Choosing moments to bound the energy of a C₁₆H₁₂ hydrocarbon with three hexagons in the Pariser–Parr–Pople model

The molecule is C₁₆H₁₂, with the SMILES C=C1C=CC=C2C=C3C(=C)C=CC=C3C=C12. Its 16 carbons, numbered in that order, have one π orbital each, and the 18 bonds are 1–2–…–10, 11–12–13–14–15–16, 2–16, 6–16, 8–14 and 9–11. The Hamiltonian is H = −Σ tᵢⱼhᵢⱼ + U Σ nᵢ↑nᵢ↓ + Σ Vᵢⱼ(nᵢ − 1)(nⱼ − 1), where hᵢⱼ = Σσ (c†ᵢσ cⱼσ + h.c.) hops along a bond. The hopping tᵢⱼ is 2.6 eV on 1–2, 3–4, 5–6, 7–8, 9–10, 11–12, 13–14 and 15–16, and 2.2 eV on the other bonds, with U = 11.26 eV. The geometry is idealized as flat, with bonds of 1.4 Å, regular rings and radial bonds from the rings. The last sum has each pair of atoms once. At r Å apart, Vᵢⱼ is Ohno's form U/√(1 + (Ur/14.4)²) rounded to 0.01 eV, which at the shortest distances gives 7.59 eV at 1.40 Å, 5.25 eV at 2.425 Å and 4.68 eV at 2.80 Å.

E₀ is the lowest energy of this finite lattice model with 16 π electrons. Which of 12 families of constraints raise a lower bound on it most cheaply?

Bounds are rounded outwards (lower ones down, upper ones up). Unless stated otherwise, gaps and percentages come from the printed numbers.

The Hückel levels are ±5.776, ±4.950, ±3.678, ±3.609, ±2.985, ±2.443, ±1.733 and ±0.435 eV, so 16 free electrons close a shell below a gap of 0.870 eV, at a total of −51.22 eV. With the interaction, the best determinant found, which breaks spin symmetry with |n↑ − n↓| up to 0.51, gives E₀ ≤ −34.822 eV, and a matrix-product state of bond dimension 200 gives E₀ ≤ −37.064 eV. Their difference, 2.242 eV, serves as the correlation energy.

A ground state makes the matrix ⟨A†B⟩ positive semidefinite for A, B in any list of operators, and has ⟨A†(Σnᵢ − 16)⟩ = 0, so the least ⟨H⟩ under these conditions is a lower bound. The first list has 1, cᵢσ, nᵢ, nᵢ↑nᵢ↓, cᵢ↑cᵢ↓, the spins Sᵢ and their adjoints. Averaging over spin rotations, particle–hole conjugation and the twofold symmetry of H leaves 300 unknown moments, and the bound is −51.218 eV, which up to rounding is no better than dropping the interaction. No state has the optimal moments found. They make atom 2 empty, single and double with probabilities p₀ = 0.000, p₁ = 1.000 and p₂ = 0.000, for which Cauchy–Schwarz limits √(⟨h₁₂⟩² + ⟨h₂₃⟩² + ⟨h₂,₁₆⟩²) to √(8p₁)(√p₀ + √p₂) = 0.00, yet they have √(1.611² + 0.859² + 0.745²) = 1.97.

At atom 2 the equations of motion are
  [c₂↑, H] = −2.6c₁↑ − 2.2c₃↑ − 2.2c₁₆↑ + 11.26n₂↓c₂↑ + φc₂↑,
  [n₂↓c₂↑, H] = 11.26n₂↓c₂↑ + φn₂↓c₂↑ − 2.6(n₂↓c₁↑ − S⁻₂c₁↓ + c†₁↓c₂↑c₂↓) − 2.2(n₂↓c₃↑ − S⁻₂c₃↓ + c†₃↓c₂↑c₂↓) − 2.2(n₂↓c₁₆↑ − S⁻₂c₁₆↓ + c†₁₆↓c₂↑c₂↓),
where φ = 7.59(n₁ − 1) + 7.59(n₃ − 1) + 7.59(n₁₆ − 1) + 5.25(n₄ − 1) + … is the potential of the other atoms.
They suggest some of these 12 candidates, each taken together with adjoints, spin-rotated images and i ↔ j:
- Hubbard operators: nᵢ↓cᵢ↑ on the 16 atoms
- bond hops: c†ᵢσ cⱼσ′ on the 18 bonds
- bond pairs: cᵢσ cⱼσ′ on the 18 bonds
- spin-dressed electrons: Sᶻᵢcⱼ↑ + S⁻ᵢcⱼ↓ on the 18 bonds
- charge-dressed electrons: nᵢcⱼ↑ on the 18 bonds
- pair-dressed holes: c†ⱼ↓cᵢ↑cᵢ↓ on the 18 bonds
- spin-3/2 operators: S⁺ᵢcⱼ↓ on the 18 bonds
- assisted hops: Σσ (nᵢ,−σ − ½)c†ᵢσ cⱼσ on the 18 bonds
- distant charge dressings: nᵢcₖ↑ on the 26 pairs i, k two bonds apart
- distant hops: c†ᵢσ cₖσ′ on the 26 pairs i, k two bonds apart
- two-site density matrices: ρ ⪰ 0 on the 18 bonds
- three-site density matrices: ρ ⪰ 0 on the 26 connected triples

Each round tries every candidate left. The table gives the share of the remaining gap that it closes, and in brackets the moments that it adds. Of those that close at least 2% and a third of the round's largest share, the best per added moment is kept. A row ends when its family is kept. We stop after six rounds. Figures for sets whose bounds aren't printed use unrounded values.

candidate | round 1 | round 2 | round 3 | round 4 | round 5 | round 6
Hubbard operators | 47% (92)
bond hops | 74% (437) | 59% (437)
bond pairs | 23% (162) | 0% (162) | 3% (136) | 3% (136) | 8% (136)
spin-dressed electrons | 0% (284) | 6% (401) | 14% (388) | 30% (642)
charge-dressed electrons | 38% (284) | 51% (401) | 26% (388)
pair-dressed holes | 25% (262) | 1% (388) | 10% (362) | 18% (642) | 18% (896) | 12% (896)
spin-3/2 operators | 0% (184) | 0% (175) | 0% (162) | <0.1% (162) | 0% (136) | 0% (136)
assisted hops | 23% (865) | 1% (856) | 6% (830) | 15% (778) | 7% (778) | 6% (778)
distant charge dressings | 0% (500) | 32% (682) | 11% (682) | 20% (1006) | 17% (1350) | 15% (1350)
distant hops | 0% (987) | 0.1% (961) | 44% (887) | 32% (851) | 24% (815) | 24% (767)
two-site density matrices | 19% (9) | 4% (0) | 3% (0) | 1% (0) | 4% (0) | 0.3% (0)
three-site density matrices | 46% (477) | 28% (442) | 18% (377) | 12% (325) | 16% (273) | 10% (273)

round | added | moments | largest block | seconds for the kept set | E₀ ≥ | gap/correlation energy
1 | Hubbard operators | 392 | 16 | 0.1 | −44.622 | 337%
2 | bond hops | 829 | 18 | 1 | −40.196 | 140%
3 | charge-dressed electrons | 1217 | 34 | 2.1 | −39.397 | 104%
4 | spin-dressed electrons | 1859 | 52 | 5.6 | −38.687 | 72%
5 | bond pairs | 1995 | 52 | 6.0 | −38.560 | 67%
6 | three-site density matrices | 2268 | 52 | 12 | −38.411 | 60%

The distant charge dressings work together with the Hubbard operators: they raise the bound by under 0.001 eV in round 1, but by 2.449 eV in round 2. Once the bond hops are in, the gain from charge-dressed electrons falls from 3.859 eV to 0.799 eV. Leaving one family out of the final set multiplies its gap by 1.17 (Hubbard operators), 2.1 (bond hops), 1.32 (charge-dressed electrons), 1.52 (spin-dressed electrons), 1.01 (bond pairs) and 1.11 (three-site density matrices).

Here are some uncertified moments of the optima found, beside the symmetry-averaged trial state's. Some spin correlations are left out.

moment | round 1 | round 2 | round 6 | trial state
⟨n₁↑n₁↓⟩ | 0.107 | 0.125 | 0.137 | 0.152
⟨n₂↑n₂↓⟩ | 0.228 | 0.201 | 0.200 | 0.200
⟨n₃↑n₃↓⟩ | 0.182 | 0.171 | 0.177 | 0.184
⟨n₄↑n₄↓⟩ | 0.203 | 0.185 | 0.186 | 0.191
⟨n₅↑n₅↓⟩ | 0.178 | 0.166 | 0.175 | 0.182
⟨n₆↑n₆↓⟩ | 0.225 | 0.203 | 0.205 | 0.205
⟨n₇↑n₇↓⟩ | 0.182 | 0.173 | 0.183 | 0.186
⟨h₁₂⟩ | 1.438 | 1.479 | 1.465 | 1.572
⟨h₂₃⟩ | 0.949 | 0.900 | 0.858 | 0.747
⟨h₂,₁₆⟩ | 0.825 | 0.825 | 0.782 | 0.687
⟨h₃₄⟩ | 1.468 | 1.468 | 1.486 | 1.580
⟨h₄₅⟩ | 1.134 | 1.069 | 1.006 | 0.897
⟨h₅₆⟩ | 1.268 | 1.276 | 1.311 | 1.399
⟨h₆₇⟩ | 1.018 | 0.984 | 0.922 | 0.820
⟨S₁·S₂⟩ | – | – | −0.327 | −0.360
⟨S₂·S₃⟩ | – | – | −0.121 | −0.086
⟨S₂·S₁₆⟩ | – | – | −0.085 | −0.071
⟨S₃·S₄⟩ | – | – | −0.330 | −0.349
⟨S₄·S₅⟩ | – | – | −0.178 | −0.127
⟨S₅·S₆⟩ | – | – | −0.263 | −0.279

With the multipliers checked in interval arithmetic, the families kept give −38.411 ≤ E₀ ≤ −37.064 eV.